Choosing N-representability conditions beyond P, Q and G: 5 electrons in 8 orbitals of Mg₃⁺ as a chain with spacing 3.20 Å and an angle of 160°

Mg₃⁺, as a chain with spacing 3.20 Å and an angle of 160°. It lies in the yz plane. We keep 5 electrons in 8 localized ROHF/6-31G* orbitals of the quartet, and freeze the other 30. Filled in the mean field: 1 = σ(Mg1–Mg2). Half filled: 2 = σ(Mg2–Mg3), 3 = s(Mg3), 4 = sp(Mg1). Empty: 5 = px(Mg1), 6 = p(Mg1), 7 = σ*(Mg1–Mg2), 8 = σ*(Mg2–Mg3).

H = Σ h_pq E_pq + ½ Σ (pq|rs)(E_pq E_rs − δ_qr E_ps), where E_pq = a_p†a_q + b_p†b_q, and a and b annihilate up and down electrons. Our bounds are for this finite model, defined by these rounded integrals, with h_pq = h_qp, (pq|rs) = (qp|rs) = (rs|pq) and all others zero. Repulsion integrals under 10 were replaced by their mean field. All energies are in millihartree.
h11 = −1211, h22 = −1134, h33 = −921, h44 = −918, h55 = −836, h66 = −836, h77 = −835, h88 = −833, h12 = −20, h13 = −3, h14 = 22, h18 = −17, h23 = −62, h24 = 44, h26 = 1, h27 = 8, h28 = −45, h34 = −4, h36 = −1, h37 = 2, h38 = 87, h47 = −103, h48 = 22, h67 = 2, h68 = 10, h78 = 51
(11|11) = 273, (11|22) = 223, (11|33) = 119, (11|44) = 175, (11|55) = 183, (11|66) = 183, (11|77) = 235, (11|88) = 195, (22|22) = 300, (22|33) = 186, (22|44) = 126, (22|55) = 129, (22|66) = 129, (22|77) = 171, (22|88) = 254, (33|33) = 322, (33|44) = 74, (33|55) = 74, (33|66) = 74, (33|77) = 92, (33|88) = 215, (44|44) = 298, (44|55) = 250, (44|66) = 250, (44|77) = 230, (44|88) = 107, (55|55) = 260, (55|66) = 230, (55|77) = 220, (55|88) = 107, (66|66) = 260, (66|77) = 220, (66|88) = 107, (77|77) = 251, (77|88) = 145, (88|88) = 245
(12|12) = 53, (14|14) = 18, (15|15) = 13, (16|16) = 13, (17|17) = 33, (18|18) = 18, (27|27) = 18, (28|28) = 46, (38|38) = 29, (45|45) = 43, (46|46) = 43, (47|47) = 36, (56|56) = 15, (57|57) = 15, (67|67) = 15
(11|12) = −26, (11|13) = −12, (11|14) = −22, (11|17) = −13, (11|28) = 43, (11|38) = −25, (11|47) = 42, (11|78) = 10, (22|12) = 47, (22|14) = −21, (22|18) = 10, (22|23) = 10, (22|27) = 28, (22|38) = −39, (22|47) = 28, (22|48) = −11, (33|12) = 35, (33|13) = 15, (33|14) = −10, (33|27) = 19, (33|28) = −46, (33|37) = −15, (33|38) = 22, (33|47) = 12, (33|48) = −13, (44|12) = −35, (44|14) = 32, (44|17) = 18, (44|27) = −27, (44|28) = 20, (44|38) = −10, (44|47) = −29, (44|48) = 20, (55|12) = −41, (55|14) = 27, (55|17) = 27, (55|27) = −30, (55|28) = 21, (55|48) = 17, (66|12) = −41, (66|14) = 27, (66|17) = 27, (66|27) = −30, (66|28) = 21, (66|48) = 17, (77|12) = −43, (77|17) = 10, (77|27) = −21, (77|28) = 34, (77|38) = −15, (77|47) = 16, (77|48) = 13, (88|12) = 41, (88|14) = −23, (88|17) = −15, (88|18) = 12, (88|27) = 26, (88|38) = −21, (88|47) = 25, (88|48) = −13
(12|18) = 19, (12|27) = 22, (12|28) = −14, (12|38) = −11, (12|48) = −12, (13|28) = −11, (14|17) = 19, (14|27) = −13, (14|47) = −12, (15|45) = 18, (15|57) = 11, (16|46) = 18, (16|67) = 11, (17|27) = −17, (18|28) = 11, (23|28) = −10

How cheaply can we bound the energy E of the lowest quartet to within 7? The variational 2-RDM (two-electron reduced density matrix) lower bound, or bootstrap, is a semidefinite program. Its unknowns are the one- and two-body moments (expectation values), and it minimizes ⟨H⟩ under conditions that the true state meets. The moments that it finds, the minimizer, need not be those of any state. They can be taken real, and averaged over spin rotations and the changes of orbitals' signs that leave H unchanged. For an open shell, averaging over rotations makes the program smaller but the bound weaker. We start with the sum rules ⟨N⟩ = 5, ⟨E_pq N⟩ = 5⟨E_pq⟩ and ⟨S²⟩ = 15/4, and with ⟨O†O⟩ ≥ 0 for every O that removes two electrons (the P condition), adds two (Q) or moves one (G). At each step we try further conditions, going on to larger ones, up to a limit, if none gains much. We shortlist them by their results, and from that list keep the cheapest that meets the target, or else the cheapest that gains at least nine tenths as much as the best.

For orbital 1, say, α1 = a1†a1, β1 = b1†b1, α1′ = 1 − α1, n1 = E11, m1 = 2 − n1, S1 is its spin, and s1 and d1 project on single and double occupation. A configuration lists the number of electrons in each orbital. The upper bound comes from a truncated configuration-interaction (CI) trial state, here CI in the configurations 21110000, 11110010, 12110000, 11110001, 01110020, 20110010, 11100200, 11102000, 11210000, 10120010, 10210001 and 01120010, at −3782.72. Its main configurations, with their weights rounded down, are 21110000 95.9%, 11110010 1.4%, 11110001 0.51%, 12110000 0.44%, 01110020 0.27%, 11102000 0.24%. We build several such states with the help of full CI, which is affordable here, and pick one with a small error. Full CI also guides the search, by showing how much is left to gain. Numbers are computed in floating point unless they are called proved. Proved bounds are rounded outwards. Unproved energies and gains can be off by 1 in their last digit, as we round them so that they add up. Working uses the printed numbers, an expectation value given without working uses the unrounded moments, and a 0 may be a small number rounded.

Step 1. P, Q and G give −3803.74, which leaves a gap of 21.02. We show a few of the moments, rounded, in units of 10⁻³. We mostly pick ones that differ a lot from the trial state's, or that a test below depends on.
moment | meaning | trial state | minimizer
d5 | px(Mg1) doubly occupied | 2 | 14
m1 | holes in σ(Mg1–Mg2) | 43 | 403
S1·S2 | spin correlation of σ(Mg1–Mg2) and σ(Mg2–Mg3) | −5 | 66
S1·S3 | spin correlation of σ(Mg1–Mg2) and s(Mg3) | 8 | 90
S2·S3 | spin correlation of σ(Mg2–Mg3) and s(Mg3) | 238 | 7
S3·S5 | spin correlation of s(Mg3) and px(Mg1) | 0 | 14
E32 | an electron from σ(Mg2–Mg3) to s(Mg3) | 5 | 282
Against the trial state, the minimizer changes the terms of H that move no electrons by +97.8. Among the others, it saves most on moving an electron from σ(Mg2–Mg3) to s(Mg3) (−31.3), then an electron from σ(Mg2–Mg3) to sp(Mg1) (−18.3), then an electron from sp(Mg1) to σ*(Mg1–Mg2) (−10.5).

To find the numbered tests, we scan thousands of simple inequalities at the minimizer, and pick a few that it breaks, favouring short ones with a large estimated gain.

(1) While σ(Mg1–Mg2) holds one electron, the other orbitals have spin 1 or 2, to make 3/2 in all. Then S1·S = ½(S² + S1² − (S − S1)²) is 5/4 or −¾. So S1·S ≤ (5/4) s1.
⟨S1·S⟩ = ⟨¾ s1 + S1·S2 + S1·S3 + S1·S4 + S1·S5 + S1·S6 + S1·S7 + S1·S8⟩ = ¾(354) + 66 + 90 + 63 + 10 + 40 + 5 + 3 = 542.5
⟨(5/4) s1 − S1·S⟩ = (5/4)(354) − 542.5 = −100, which is impossible. The trial state gives 2.1.

(2) The spin of s(Mg3) can couple to px(Mg1) only while that holds one electron, and S3·S5 is −¾ in a singlet and ¼ in a triplet. So S3·S5 ≤ ¼ s5.
⟨¼ s5 − S3·S5⟩ = ¼(31) − 14 = −6.25, which is impossible. The trial state gives 0.

Erdahl's T1 condition is ⟨O†O + OO†⟩ ≥ 0 for any sum O of products of three annihilators. The three-body terms cancel. T2 is like T1, but for products of a creator followed by two annihilators. T2′ extends T2 by letting each of its two squares add its own single annihilators, on any of the same orbitals, to O. Braces limit O to some orbitals. Three sets in braces give the orbitals for each of O's three factors.
A condition's cost is its number of Lagrange multipliers: one for an equation or inequality, and r(r + 1)/2 for each spin block with r rows, which makes 6304 for P, Q and G. Its least eigenvalue is that of its matrix at the current minimizer, in the moments' units, with a row for each distinct product of operators. Its gain is the rise in the bound when we add it and solve again.
To search for good orbitals for a type of condition, we estimate the gains of many choices, solve with up to three of the most promising, and list the best. Other candidates may just take the orbitals of a numbered test. In all we solve with 12 conditions, and list 8.
condition | cost | least eigenvalue | gain
(2) alone | 1 | – | 0.16
(1) alone | 1 | – | 2.67
(1) for every choice of orbitals | 8 | – | 5.30
T2′ on {3,5} | 81 | −3.5 | 0.01
T1 on {1,2,3,8} | 220 | −17 | 2.78
T2′ on {2,8}†{2,8}{1,3,4} | 673 | −4.2 | 0.09
T2 on {1,2,4}†{3,8}{1,2,3} | 681 | −6.0 | 0.17
T1 on {1,2,8}{1,2,3,8}{2,3,7,8} | 685 | −20 | 3.94
We keep (1) for every choice of orbitals, and the gap falls to 15.72.

Step 2. The unit is now 10⁻⁴.
moment | meaning | trial state | minimizer
m1 | holes in σ(Mg1–Mg2) | 428 | 2976
s2 | σ(Mg2–Mg3) singly occupied | 9908 | 8782
m1n6 | holes in σ(Mg1–Mg2) times electrons in p(Mg1) | 50 | 857
m1n7 | holes in σ(Mg1–Mg2) times electrons in σ*(Mg1–Mg2) | 312 | 809
E32 | an electron from σ(Mg2–Mg3) to s(Mg3) | 53 | 1360

(3) X = α1′ + β1′ − α5 − α6 − α7 takes integer values, so X(X − 1) ≥ 0.
⟨½X(X − 1)⟩ = ⟨α5 + α6 + α7 + α1′β1′ − α1′α5 − β1′α5 − α1′α6 − β1′α6 − α1′α7 − β1′α7 + α5α6 + α5α7 + α6α7⟩ = 168 + 281 + 295 + 179 − 158 − 102 − 256 − 173 − 189 − 216 + 0 + 13 + 21 = −137, which is impossible. The trial state gives 17.4.

We solve with 11 conditions, and list 7.
condition | cost | least eigenvalue | gain
(3) alone | 1 | – | 0.22
T2 on {7,8}†{2,3}{7,8} | 172 | −31 | 0.04
T1 on {1,2,3,8} | 220 | −211 | 3.06
T1 on {2,3}{1,2,3,4}{1,2,4,8} | 510 | −226 | 3.55
T2′ on {2,3,8} | 606 | −79 | 0.27
T2′ on {1,2,4}†{2,3}{2,3,8} | 640 | −79 | 0.24
T1 on {1,2,8}{1,2,3,8}{2,3,7,8} | 685 | −232 | 3.80
We keep T1 on {2,3}{1,2,3,4}{1,2,4,8}, and the gap falls to 12.17.

Step 3.
moment | meaning | trial state | minimizer
d7 | σ*(Mg1–Mg2) doubly occupied | 28 | 131
m1 | holes in σ(Mg1–Mg2) | 428 | 1800
s2 | σ(Mg2–Mg3) singly occupied | 9908 | 9280
S3·S7 | spin correlation of s(Mg3) and σ*(Mg1–Mg2) | 48 | 125
E32 | an electron from σ(Mg2–Mg3) to s(Mg3) | 53 | 734

(4) The spin of s(Mg3) can couple to σ*(Mg1–Mg2) only while that holds one electron. So S3·S7 ≤ ¼ s7.
⟨¼ s7 − S3·S7⟩ = ¼(352) − 125 = −37, which is impossible. The trial state gives 1.7.

Doublet or quartet limits O to that spin. We can ask that a few orbitals have a positive reduced density matrix, with only the electron numbers and spins that the other orbitals can complete. Its higher moments are new unknowns, shared with any other condition on those orbitals. A density matrix has a row for each allowed state. Higher moments are chosen to make the least eigenvalue as large as possible, even where kept conditions share them.
We solve with 27 conditions, and list 12. From a long list like this one we also drop some at random, but never the best of all.
condition | cost | least eigenvalue | gain
density matrix of {3,7} | 14 | −23 | 0.14
(4) for every choice of orbitals | 56 | – | 0.11
density matrix of {2,3,7} | 77 | −9.2 | 0.26
T1 on {1,4}{1,2,4}{1,2,7} | 146 | −97 | 0.23
T1 on {1,2,4,7} | 220 | −99 | 0.24
quartet T2 on {1,3,4,5} | 300 | −28 | 0.01
density matrix of {1,2,4,7} | 438 | −12 | 2.01
T2′ on {1,3,7}†{1,4}{1,2,4} | 640 | −64 | 0.08
T1 on {1,2,8}{1,2,3,8}{2,3,7,8} | 685 | −52 | 0.49
T1 on {1,2,4,7,8} | 875 | −123 | 1.01
T1 on {1,2,3,4,7,8} | 2695 | −146 | 2.35
T2′ on {1,2,3,4,7}†{2,3,4}{1,2,3,4} | 4120 | −95 | 0.53
The last addition has cut the gain of T1 on {1,2,8}{1,2,3,8}{2,3,7,8} from 3.80 to 0.49. We keep T1 on {1,2,3,4,7,8}, and the gap falls to 9.82.

Step 4.
moment | meaning | trial state | minimizer
m1 | holes in σ(Mg1–Mg2) | 428 | 1319
n6 | electrons in p(Mg1) | 50 | 339
s2 | σ(Mg2–Mg3) singly occupied | 9908 | 9515
E32 | an electron from σ(Mg2–Mg3) to s(Mg3) | 53 | 456
E42 | an electron from σ(Mg2–Mg3) to sp(Mg1) | −63 | −384
Against the trial state, the minimizer changes the terms of H that move no electrons by +30.4. Among the others, it saves most on moving an electron from σ(Mg2–Mg3) to s(Mg3) (−4.6), then an electron from σ(Mg2–Mg3) to sp(Mg1) (−2.8), then an electron from σ(Mg1–Mg2) to σ(Mg2–Mg3) (−2.4).

We solve with 16 conditions, and list 12.
condition | cost | least eigenvalue | gain
density matrix of {1,2,4,7} | 438 | −5.5 | 1.03
T1 on {1,4,5,6,7,8} | 2695 | −31 | 0.11
T2′ on {1,2,4,7} | 2928 | −50 | 0.24
T1 on {2,3,4,8}{2,3,4,8}{1,2,3,4,5,6,7} | 3976 | −26 | 0.04
T1 on {1,2,4,5,6,7,8} | 6958 | −50 | 0.45
T2′ on {1,2,3,4,6,7}†{1,3,4}{1,4,6,7} | 10263 | −56 | 0.21
T2′ on {1,2,3,7,8} | 10455 | −54 | 0.61
T1 on {1,2,3,4,7}{1,2,3,4,7,8}{2,3,4,5,6,7,8} | 11145 | −49 | 0.26
all of T1 | 15792 | −60 | 0.81
T2′ on {1,2,3,4,5,6}†{1,5,6,7}{1,2,4,5,6,7} | 24891 | −64 | 0.44
T2′ on {1,2,3,4,7,8} | 30201 | −96 | 2.51
T2 on {1,2,4,5,6,7,8}†{1,2,3,4,5,6,7}{1,2,3,4,5,6,7} | 69874 | −89 | 1.05
We keep T2′ on {1,2,3,4,7,8}, and the gap falls to 7.31.

Step 5.
moment | meaning | trial state | minimizer
d5 | px(Mg1) doubly occupied | 25 | 65
m1 | holes in σ(Mg1–Mg2) | 428 | 1260
s2 | σ(Mg2–Mg3) singly occupied | 9908 | 9498
S1·S5 | spin correlation of σ(Mg1–Mg2) and px(Mg1) | 0 | −43
E32 | an electron from σ(Mg2–Mg3) to s(Mg3) | 53 | 537

(5) W = S1·S5 − S4·S5 vanishes unless px(Mg1) has an unpaired electron. If only orbital 1 has one too, W ≥ −¾, and if only 4 has, W ≥ −¼. If both have, W is 0 in the quartet and ±½√3 in the doublets. So, rounding down, W ≥ −⅞ s5.
⟨⅞ s5 + S1·S5 − S4·S5⟩ = ⅞(14) + (−43) − 8 ≈ −39, which is impossible. The trial state gives 0.

We solve with 7 conditions, and list 6.
condition | cost | least eigenvalue | gain
density matrix of {1,4,5} | 77 | −3.0 | 0.05
(5) for every choice of orbitals | 336 | – | 0.03
density matrix of {1,2,4,5} | 438 | −4.3 | 0.36
quartet T2 on {1,2,3,4,5,6,8} | 10878 | −27 | 0.06
all of T1 | 15792 | −46 | 0.50
T2 on {1,2,4,5,6,7,8}†{1,2,3,4,5,6,7}{1,2,3,4,5,6,7} | 69874 | −42 | 0.27
We keep the density matrix of {1,2,4,5}, and the gap falls to 6.95.

These five additions cost 33852, and meet the target. Leaving out each addition in turn would lose 0.89, 0.00, 0.32, 2.37 and 0.36. So T1 on {2,3}{1,2,3,4}{1,2,4,8}, the costliest that the target can spare, could now be dropped, which would save 510 and leave a gap of 6.95. For comparison, P, Q and G would leave 14.09 with all of T1 at a cost of 15792, or 10.34 with all of T2′ at a cost of 164856.

For the member of the multiplet with Sz = S, which S₊ annihilates, instead of the average over rotations, P, Q and G alone would cost 18200 and leave an energy gap of 5.24.

For the conditions that we kept, the Lagrange multipliers write H as a constant plus terms with nonnegative expectation values (a sum-of-squares certificate, too long to print). Rounding them and the trial state, checking in exact arithmetic and rounding the result outwards proves −3789.68 ≤ E ≤ −3782.72.
Evaluating the certificate in the trial state shows where the remaining gap is, rounded so as to add up: 1.58 in P, 0.54 in Q, 0.54 in G, 0.03 in (1) for every choice of orbitals, 1.07 in T1 on {1,2,3,4,7,8}, 2.88 in T2′ on {1,2,3,4,7,8} and 0.31 in the density matrix of {1,2,4,5}. The other condition has under 0.01. Full CI gives −3787.47, so 4.75 of the gap is the trial state's own error.